Delsarte–Yudin bounds for 104 axes on ℝP⁴ with the Yukawa repulsion exp(−4r)/r

N = 104 undirected axes in ℝ⁵ act as classical particles. Two at an angle θ have the distance r = sin θ. The energy E sums exp(−4r)/r over all 5356 pairs, and E₀ is its minimum.

Bounds are rounded outwards (lower ones down, upper ones up). Gaps come from the printed bounds.

Write exp(−4r)/r as f(t), with t = cos²θ. The zonal polynomials of ℝP⁴ are P₁ = (5t − 1)/4, P₂ = (21t² − 14t + 1)/8, P₃ = (429t³ − 495t² + 135t − 5)/64, P₄ = (2431t⁴ − 4004t³ + 2002t² − 308t + 7)/128, P₅ = (29393t⁵ − 62985t⁴ + 46410t³ − 13650t² + 1365t − 21)/512, … By the addition theorem, each structure factor S_k = 1 + (1/52) Σ_pairs P_k(t) is a sum of squares. For h = Σ c_k P_k,
E = 5408 c₀ − 52 h(1) + Σ_pairs (f − h) + 52 Σ_(k≥1) c_k S_k,
so E₀ ≥ 5408 c₀ − 52 h(1) if h ≤ f and c₁, c₂, … ≥ 0.

Where should h touch f? The uniform moments are ⟨t^j⟩ = 1/5, 3/35, 1/21, 1/33, 3/143, … If S₁ to S_m vanished, a particle's 103 partners would have Σ t^j = 104⟨t^j⟩ − 1 = 99/5, 277/35, 83/21, 71/33, 13/11, … up to j = m. Rule m, the Gauss or Radau quadrature for these sums, puts w partners at each root t of a polynomial. As f's derivatives are nonnegative, its Hermite interpolant there is an h ≤ f. Each has c_k ≥ 0, and proves E₀ ≥ 52 Σ w f. The last column is the rule's own 1 + Σ w P_(m+1)(t), which no real configuration can make negative. All entries are calculated from the unrounded t and w.
m | polynomial | t (w) | f(t) | lower bound | S_(m+1)
1 | 515t − 99 | 0.192 (103) | 0.03055 | 163.6 | −11
2 | t(693t − 277) | 0 (53.46), 0.400 (49.54) | 0.01832, 0.05819 | 200.8 | −5.3
3 | 1869t² − 1106t + 69 | 0.071 (75.22), 0.521 (27.78) | 0.02195, 0.09064 | 216.79 | −2.0
4 | t(2277t² − 1650t + 205) | 0 (31.54), 0.159 (50.73), 0.565 (20.73) | 0.01832, 0.02785, 0.1086 | 220.55 | 1.2
At m = 5, 7293t³ − 3795t² − 225t + 55 has a root outside (0, 1). Rule 4 has S₆ = 3.9, S₇ = −2.2, S₈ = 1.9, S₉ = 1.0, S₁₀ = 1.3.

For an explicit h of degree 4, round the nodes to 0, 0.15, 0.15, 0.55, 0.55 (doubled where h is tangent). Calculated unrounded and shown to 6 decimals, f's divided differences are
order 0: 0.018316, 0.027145, 0.027145, 0.101873, 0.101873
order 1: 0.058863, 0.074854, 0.18682, 0.416919
order 2: 0.106604, 0.279915, 0.575248
order 3: 0.315112, 0.738332
order 4: 0.76949
h = 0.018316 + 0.058863t + 0.106604t(t − 0.15) + 0.315112t(t − 0.15)² + 0.76949t(t − 0.15)²(t − 0.55)
= 0.018316 + 0.04044t + 0.15635t² − 0.338955t³ + 0.76949t⁴
= 0.046982 + 0.193375 P₁ + 0.226259 P₂ + 0.138509 P₃ + 0.040516 P₄.
Here f − h = t(t − 0.15)²(t − 0.55)² f⁽⁵⁾(ξ)/120 ≥ 0, h(1) = 0.645641 and E₀ ≥ 220.5.

Rule 4 violates S₇ ≥ 0. Linear programs go further, with h ≤ f proved in interval arithmetic.
degree | k > 4 held at S_k ≈ 0 | nearest shells t (w) with w ≥ 0.01, uncertified | lower bound | next S_k ≤ −0.002 (k ≤ 18) | seconds
7 | 7 | 0.02 (43.14), 0.192 (40.25), 0.572 (19.62) | 220.855 | S₈ = −0.43 | 0.06
8 | 7, 8 | 0.052 (30.4), 0.208 (34.4), 0.574 (19.29) | 220.918 | – | 0.06

The best of 937 numerical descents has, numerically, 104 inequivalent sites, with t from 3×10⁻⁷ to 0.669. Its verified energy gives 220.918 ≤ E₀ ≤ 221.739. Random positions average 294.36, so the correlation energy (the amount that the upper bound saves) is 72.62. Relative to the correlation energy, the gap is 80% at degree 1, 29% at 2, 6.8% at 3, 1.6% at 4, 1.2% at 7 and 1.1% at 8.

Of the remaining gap of 0.821, Σ (f − h) supplies 54.6% (all shares are uncertified, and from unrounded values). Here the trial's pairs are assigned to the relaxed optimum's nearest shell in t:
r | partners, relaxed | partners, trial | share of gap
0.653 | 19.3 | 19.79 | 45.3%
0.890 | 34.4 | 28.5 | 8.5%
0.974 | 30.4 | 32.17 | 0.6%
1.000 | 18.9 | 22.54 | 0.2%
The S_k supply 45.4%. Forbidding P_k at degree 8 adds the last column to the relative gap. A 0 means zero within the solvers' tolerance.
k | c_k | relaxed S_k | trial S_k | share of gap | loss
1 | 0.198 | 0 | 9.6×10⁻⁵ | 0.1% | 154%
2 | 0.236 | 0 | 0.00068 | 1.0% | 70%
3 | 0.150 | 0 | 0.0031 | 3.0% | 26%
4 | 0.0475 | 0 | 0.027 | 8.2% | 4.5%
5 | 0 | 1.6 | 2.0 | 0% | 0
6 | 0 | 2.5 | 1.6 | 0% | 0
7 | 0.00627 | 0 | 0.50 | 19.9% | 0.50%
8 | 0.00320 | 0 | 0.65 | 13.2% | 0.087%

No slack term can exceed the gap, so a ground state has every r ≥ 0.26 (by interval bounds on the last f − h; the trial's least is 0.575) and S₁ ≤ 0.821/(52c₁) ≤ 0.080.